Frustrating spins 1/2 and 3/2 on an 8-site fragment of the face-centred cubic lattice

Sites 1, 2, 3 have spin s = 1/2; sites 4…8 have spin s = 3/2. H = Σ J Sᵢ·Sⱼ over 17 bonds:
J = 3 on 4–5, 4–6, 4–7, 4–8
J = 1 on 1–3, 1–5, 2–3, 2–6
J = x on 1–2, 1–4, 2–4, 3–5, 3–6, 5–6, 5–8, 6–8, 7–8
As x rises from 0, bound the first point x* at which the ground state's total spin changes.

Bounds are rounded outwards (lower ones down, upper ones up), and the intercepts and slopes of the states' lines are rounded up. Percentages come from the printed bounds.

Write H = A + xB. For x ≤ 0, Lieb–Mattis applies to the sublattices {1,2,4} and {3,5,6,7,8}, of spins 2×1/2 + 3/2 = 5/2 and 1/2 + 4×3/2 = 13/2, so S = 4. Let E be the lowest energy with S = 4, and F that of the other 9 sectors. Certified diagonalization (<0.1 s) gives, at x = 0:
S | multiplets | energy ≥ | slope ⟨B⟩ ≤
0 | 74 | −19.673 | −1.889
1 | 198 | −24.076 | 0.761
2 | 260 | −28.520 | 4.320
3 | 252 | −32.982 | 8.843
4 | 196 | −34.091 | 11.806
5 | 124 | −32.111 | 10.490
6 | 63 | −29.578 | 9.518
7 | 25 | −13.086 | 10.539
The 2 sectors left out have energy ≥ 6.445.

Split B into solvable pieces, with S(…) summing spins:
  0.5 S(1,2,4)² ≥ 0.5×(1/2)×(3/2) = 0.375
  S₃·S(5,6) ≥ −(1/2)×(3 + 1) = −2
  0.5 S(5,6,8)² ≥ 0.5×(1/2)×(3/2) = 0.375
  S₇·S₈ ≥ −(3/2)×(3/2 + 1) = −3.75
Subtract the squares' s(s+1) terms, 1×0.75 + 2×3.75 = 8.25. So B ≥ 0.375 − 2 + 0.375 − 3.75 − 8.25 = −13.25. By Weyl, F ≥ −32.982 − 13.25x while E's state at x = 0 gives E ≤ −34.09 + 11.806x, so x* ≥ 1.108/25.056 ≥ 0.0442.

E and F are concave, so they lie above their chords and below their states' lines ⟨A⟩ + x⟨B⟩. The spin holds while one of E's lines is under F's chords, and has changed once one of F's lines is under E's chords. A coarse scan first finds the spin changed at x = 0.5, so start there.
x = 0.5: E ≥ −28.542 with line −31.536 + 5.992x, and F ≥ −28.735 (S = 3) with line −32.674 + 7.881x.
  −34.09 + 11.806x minus F's chord is −1.108 at 0 and 0.548 at 0.5, so x* ≥ 0.5×1.108/1.656 ≥ 0.33.
  −32.674 + 7.881x minus E's chord is 1.417 at 0 and −0.1915 at 0.5, so x* ≤ 0.5×1.417/1.6085 ≤ 0.45.
x = 0.4: E ≥ −29.527 with line −33.775 + 10.625x, and F ≥ −29.542 (S = 3) with line −32.837 + 8.239x.
  −33.775 + 10.625x minus F's chord is −0.793 at 0 and 0.017 at 0.4, so x* ≥ 0.4×0.793/0.81 ≥ 0.3916.
  −32.837 + 8.239x minus E's chord is 1.254 at 0 and −0.0144 at 0.4, so x* ≤ 0.4×1.254/1.2684 ≤ 0.3955.
x = 0.394: E ≥ −29.59 with line −33.7932 + 10.6683x, and F ≥ −29.5915 (S = 3) with line −32.844 + 8.2554x.
  −33.7932 + 10.6683x minus F's chord is −0.8112 at 0 and 0.0016102 at 0.394, so x* ≥ 0.394×0.8112/0.8128102 ≥ 0.3932.
  −32.844 + 8.2554x minus E's chord is 1.247 at 0 and −0.0013724 at 0.394, so x* ≤ 0.394×1.247/1.2483724 ≤ 0.3936.

So 0.3932 ≤ x* ≤ 0.3936. The width is 0.10% of the lower end, and Weyl's bound reached 11% of that end. To first order in x, S = 3 would cross at (−32.982 + 34.091)/(11.806 − 8.843) ≈ 0.374. Classical spins start to cant near 0.232. Further diagonalization finds a ground state with S = 3 at x = 0.395 and 0.5; S = 2 at x = 1; S = 1 at x = 1.5, 2, 3, 5 and 10.